Li²⁺ in a spherical cavity: hypervirial bounds

In atomic units, H = −½∇² − 3/r acts in the 3D continuum region r < 3, with ψ = 0 at r = 3. Use moments of the density to locate E, the lowest level with ℓ = 2, and its force on the wall at r = R = 3, meaning −∂E/∂R at fixed potential. Levels are counted within that sector.

Bounds, including intermediate ones, are rounded outwards (lower ones down, upper ones up). Gaps come from the printed numbers.

With r = 3x and e = 18E, u = r × (radial function) obeys −u″ + Qu = eu, where Q = 6/x² − 18/x. Let ∫u² dx = 1 and w = u′(1)². For g(0) = 0, the commutator with g∂ + ∂g gives ⟨Dg⟩ = g(1)w, where Dg = ½g‴ + 2(e − Q)g′ − Q′g. So
  g = x: w = 2e + 18⟨1/x⟩
  g = x²: w = 4e⟨x⟩ − 12⟨1/x⟩ + 54
  g = x³: w = 6e⟨x²⟩ − 21 + 90⟨x⟩
  g = x⁴: w = 8e⟨x³⟩ − 24⟨x⟩ + 126⟨x²⟩
  g = x⁵: w = 10e⟨x⁴⟩ − 18⟨x²⟩ + 162⟨x³⟩
  g = x⁶: w = 12e⟨x⁵⟩ + 198⟨x⁴⟩
  g = x⁷: w = 14e⟨x⁶⟩ + 33⟨x⁴⟩ + 234⟨x⁵⟩
  g = x⁸: w = 16e⟨x⁷⟩ + 84⟨x⁵⟩ + 270⟨x⁶⟩
If Dg > 0 inside and g(1) ≤ 0, the two sides have opposite signs, so no level has that e. Dg is linear in e, so checking two energies excludes all between. The windows below are placed knowing the levels, from local-energy bounds.

Removing the wall at r = 3 lowers every level, to the Coulomb level n = 2 + 1 = 3, so E ≥ −3²/(2·3²) = −0.5000. The search therefore starts at e = −9.

g = 2x + 3x² − 17x³ + 12x⁴ has g(1) = 0 and
  x·Dg = e(4x + 12x² − 102x³ + 96x⁴) + 519x − 1818x² + 1512x³.
At e = −9 that is 483x − 1926x² + 2430x³ − 864x⁴, which stays above 14x on 0 < x < 1, coming closest near x = 0.57.
At e = −6 that is 495x − 1890x² + 2124x³ − 576x⁴, which stays above 0.91x on 0 < x < 1, coming closest near x = 0.58.
This excludes −9 ≤ e ≤ −6.

g = x + 12x³ − 46x⁴ + 49x⁵ − 16x⁶ has g(1) = 0 and
  x·Dg = e(2x + 72x³ − 368x⁴ + 490x⁵ − 192x⁶) + 18 − 252x + 2184x² − 6678x³ + 7938x⁴ − 3168x⁵.
At e = −6 that is 18 − 264x + 2184x² − 7110x³ + 10146x⁴ − 6108x⁵ + 1152x⁶, which stays above 3.3 on 0 < x < 1, coming closest near x = 0.56.
At e = −4 that is 18 − 260x + 2184x² − 6966x³ + 9410x⁴ − 5128x⁵ + 768x⁶, which stays above 0.19 on 0 < x < 1, coming closest near x = 0.60.
This excludes −6 ≤ e ≤ −4.

g = x − 13x² + 206x³ − 1467x⁴ + 4262x⁵ − 5816x⁶ + 3757x⁷ − 930x⁸ has g(1) = 0 and
  x·Dg = e(2x − 52x² + 1236x³ − 11736x⁴ + 42620x⁵ − 69792x⁶ + 52598x⁷ − 14880x⁸) + 174 − 5028x + 53748x² − 261558x³ + 690444x⁴ − 1027587x⁵ + 801018x⁶ − 251100x⁷.
At e = 13 that is 174 − 5002x + 53072x² − 245490x³ + 537876x⁴ − 473527x⁵ − 106278x⁶ + 432674x⁷ − 193440x⁸, which stays above 0.48 on 0 < x < 1, coming closest near x = 0.75.
At e = 21 that is 174 − 4986x + 52656x² − 235602x³ + 443988x⁴ − 132567x⁵ − 664614x⁶ + 853458x⁷ − 312480x⁸, which stays above 0.63 on 0 < x < 1, coming closest near x = 0.36.
This excludes 13 ≤ e ≤ 21.

Local-energy bounds show that the lowest level is the only one between e = −4 and 13, with the next Δ ≈ 42.6 higher. For each degree of g, linear programs extend chains of excluded windows inwards from those two values until the steps become small, each aimed part of the way to the known level and checked exactly. On what is left, any g with g(1) = 1 puts w between the extremes of Dg.
degree | new windows | e ≥ | e ≤ | gap/Δ | w ≥ | w ≤ | seconds
4 | 0 | −4 | 13 | 0.40 | 23 | 62 | 0.06
6 | 3 | −3 | 13 | 0.38 | 26 | 62 | 0.1
8 | 11 | 1.3 | 4.8 | 0.082 | 35.3 | 42.9 | 0.3
10 | 14 | 2.16 | 2.32 | 0.0038 | 37.20 | 37.55 | 0.5
12 | 12 | 2.2671 | 2.2716 | 1.1e-4 | 37.4390 | 37.4488 | 0.6
14 | 19 | 2.26894 | 2.26917 | 5.4e-6 | 37.44298 | 37.44348 | 1
The best of these give 0.126052 ≤ E ≤ 0.126065, and the force w/(2R³) = w/54 lies between 0.6933885 and 0.6933978.

The eigenfunction has e ≈ 2.27, ⟨1/x⟩ ≈ 1.828, ⟨x⟩ ≈ 0.5928 and ⟨x²⟩ ≈ 0.3743 (uncertified), so the first relation reads w ≈ 4.54 + 32.90 ≈ 37.4.